⁷²Kr in the p3/2–f5/2–p1/2 shell model with a Gaussian force

⁷²Kr is modelled as eight protons and eight neutrons outside an inert ⁵⁶Ni core, in the finite basis of the orbits 1p3/2, 0f5/2 and 1p1/2 at ε = 0, 0.8 and 1.1 MeV. They interact only through the force v exp(−r₁₂²/(0.6 b)²), for oscillator orbitals of length b, with v = −60, −60, 12 and 12 MeV in triplet-even, singlet-even, triplet-odd and singlet-odd states. Bound the ground-state energy E, the lowest of 28,503 levels.

Bounds are rounded outwards (lower ones down, upper ones up). Gaps come from the printed numbers, and each set of other percentages is rounded to sum to 100%, counting any unlisted rest.

Diagonal elements of the interaction V, in MeV:
p3/2–p3/2, J = 0…3: −1.27, −0.75, −0.29, −1.03
p3/2–f5/2, J = 1…4: −1.26, −0.53, −0.32, −0.54 (T = 0) and 0.11, −0.06, 0.01, −0.42 (T = 1)
p3/2–p1/2, J = 1, 2: −1.33, −1.03 (T = 0) and 0.08, −0.66 (T = 1)
f5/2–f5/2, J = 0…5: −1.21, −0.72, −0.30, −0.49, −0.13, −0.99
f5/2–p1/2, J = 2, 3: −0.28, −0.79 (T = 0) and −0.38, 0.04 (T = 1)
p1/2–p1/2, J = 0, 1: −0.59, −0.82
Between J = 0 pairs in p3/2, f5/2, p1/2, V ≈ [−1.27, −0.58, −0.96; −0.58, −1.21, −0.38; −0.96, −0.38, −0.59].

Average over all determinants of protons (p3/2)⁴ (f5/2)⁴, neutrons (p3/2)⁴ (f5/2)⁴. Pair counts times means of the unrounded V, isospin 0 then 1, are 10·(−0.94776) + 18·(−0.45216) for p3/2–p3/2, 16·(−0.56390) + 48·(−0.15129) for p3/2–f5/2 and (28/3)·(−0.78055) + (56/3)·(−0.25841) for f5/2–f5/2. With Σε = 6.4, this centroid gives E ≤ −39.60.

H is the sum over 120 pairs of V + (ε₁ + ε₂)/15, whose lowest eigenvalues, with their (J, T), are at least −2.304 (0, 1), −2.020 (1, 0), −1.592 (1, 0), −1.134 (2, 1), −1.132 (3, 0) and −1.093 (2, 0). So E ≥ 120·(−2.304) ≥ −276.48. By Yang's bound one pair state holds at most 16·10/(2·24) = 10/3 pairs, so filling the multiplets gives E ≥ 10·(−2.304) + 10·(−2.020) + 10·(−1.592) + 50·(−1.134) + (70/3)·(−1.132) + (50/3)·(−1.093) ≥ −160.49.

Minimizing ⟨H⟩ over two-body density matrices that obey necessary conditions gives a lower bound. Coupled to good angular momentum, the matrix has 63 entries. D, Q and G require ⟨O†O⟩ ≥ 0 for O = aa, a†a† and a†a, and T1 and T2 require ⟨O†O + OO†⟩ ≥ 0 for a†a†a† and a†a†a, in blocks labelled by the rank and isospin of O. Where a row's optimum clearly violates a block not yet imposed, one is named.
conditions | blocks, largest size | E ≥ | gap | violated eigenvalue | time
D | 10, 5 | −276.45 | 2002% | G(1, 0): −15 | 30 ms
DQ | 20, 5 | −89.26 | 341% | G(1, 0): −2.4 | 50 ms
DG | 22, 8 | −53.50 | 23% | Q(2, 0): −0.23 | 80 ms
DQG | 32, 8 | −52.63 | 16% | T2(7/2, 1/2): −0.12 | 0.1 s
+T1 | 45, 22 | −52.55 | 15% | T2(3/2, 1/2): −0.10 | 0.2 s
+T2 | 60, 66 | −51.27 | 3.5% | – | 1 s
From above, Hartree–Fock (0.1 s) gives −49.40 and diagonalization (28,503 states, 4 s) gives −50.87. So −51.27 ≤ E ≤ −50.87 MeV, with the lower bound from the +T2 row, whose own certificate isn't printed. Gaps to that upper bound are shares of 11.27 MeV, the trial state's gain below the centroid.

In the trial state, the DQG certificate's squares make up its gap of 1.76 MeV (G 77%, Q 23%). Of its 12 G blocks, these matter most. Listed, from unrounded values, are the lowest eigenvalue at the DQ optimum, the MeV lost if the block is dropped, its squares' value in the trial state, and the main transitions in its leading square.
block | eigenvalue | loss | value | transitions
(0, 1) | 1.06 | 6.1 | 0.001 | 46% f5/2→f5/2, 35% p3/2→p3/2, 19% p1/2→p1/2
(1, 0) | −2.40 | 2.7 | 0.08 | 43% p3/2→p3/2, 36% p1/2→p3/2, 9% p3/2→p1/2
(3, 0) | −2.15 | 1.6 | 0.14 | 65% f5/2→f5/2, 18% f5/2→p3/2, 13% f5/2→p1/2
(1, 1) | −0.53 | 1.5 | 0.51 | 26% p1/2→p3/2, 26% p3/2→p3/2, 25% f5/2→f5/2
(2, 0) | −2.15 | 0.51 | 0.15 | 48% f5/2→p3/2, 33% f5/2→p1/2, 11% p1/2→f5/2
(4, 0) | −1.92 | 0.14 | 0.14 | 88% f5/2→p3/2, 12% p3/2→f5/2
(3, 1) | −0.48 | 0.14 | 0.20 | 56% f5/2→p1/2, 27% f5/2→f5/2, 10% f5/2→p3/2
(2, 1) | −0.48 | 0.052 | 0.13 | 41% f5/2→p1/2, 32% p1/2→p3/2, 11% f5/2→f5/2

The orbits' occupations (uncertified), and the number of pairs in the fullest J = 0 isotriplet, with I the total spin:
optimum | p3/2 | f5/2 | p1/2 | pairs | ⟨I²⟩
DQ | 5.45 | 8.14 | 2.40 | 28.99 | −266.9
DQG | 7.41 | 5.15 | 3.43 | 3.50 | 0.03
+T1 | 7.31 | 5.15 | 3.54 | 3.53 | 0.0
+T2 | 7.79 | 4.50 | 3.71 | 3.23 | 0.4
Hartree–Fock | 7.97 | 4.15 | 3.87 | 2.98 | 10.8
diagonalization | 7.86 | 4.31 | 3.82 | 3.17 | 0

With ⟨H⟩ ≤ −50.86 (just above the upper bound) added, the last rung proves that the lowest state has, on average, 7.28 to 7.99 nucleons in p3/2, 4.07 to 5.36 in f5/2 and 3.12 to 3.99 in p1/2. So f5/2 holds at least 2.64 fewer than the 8 of simple filling.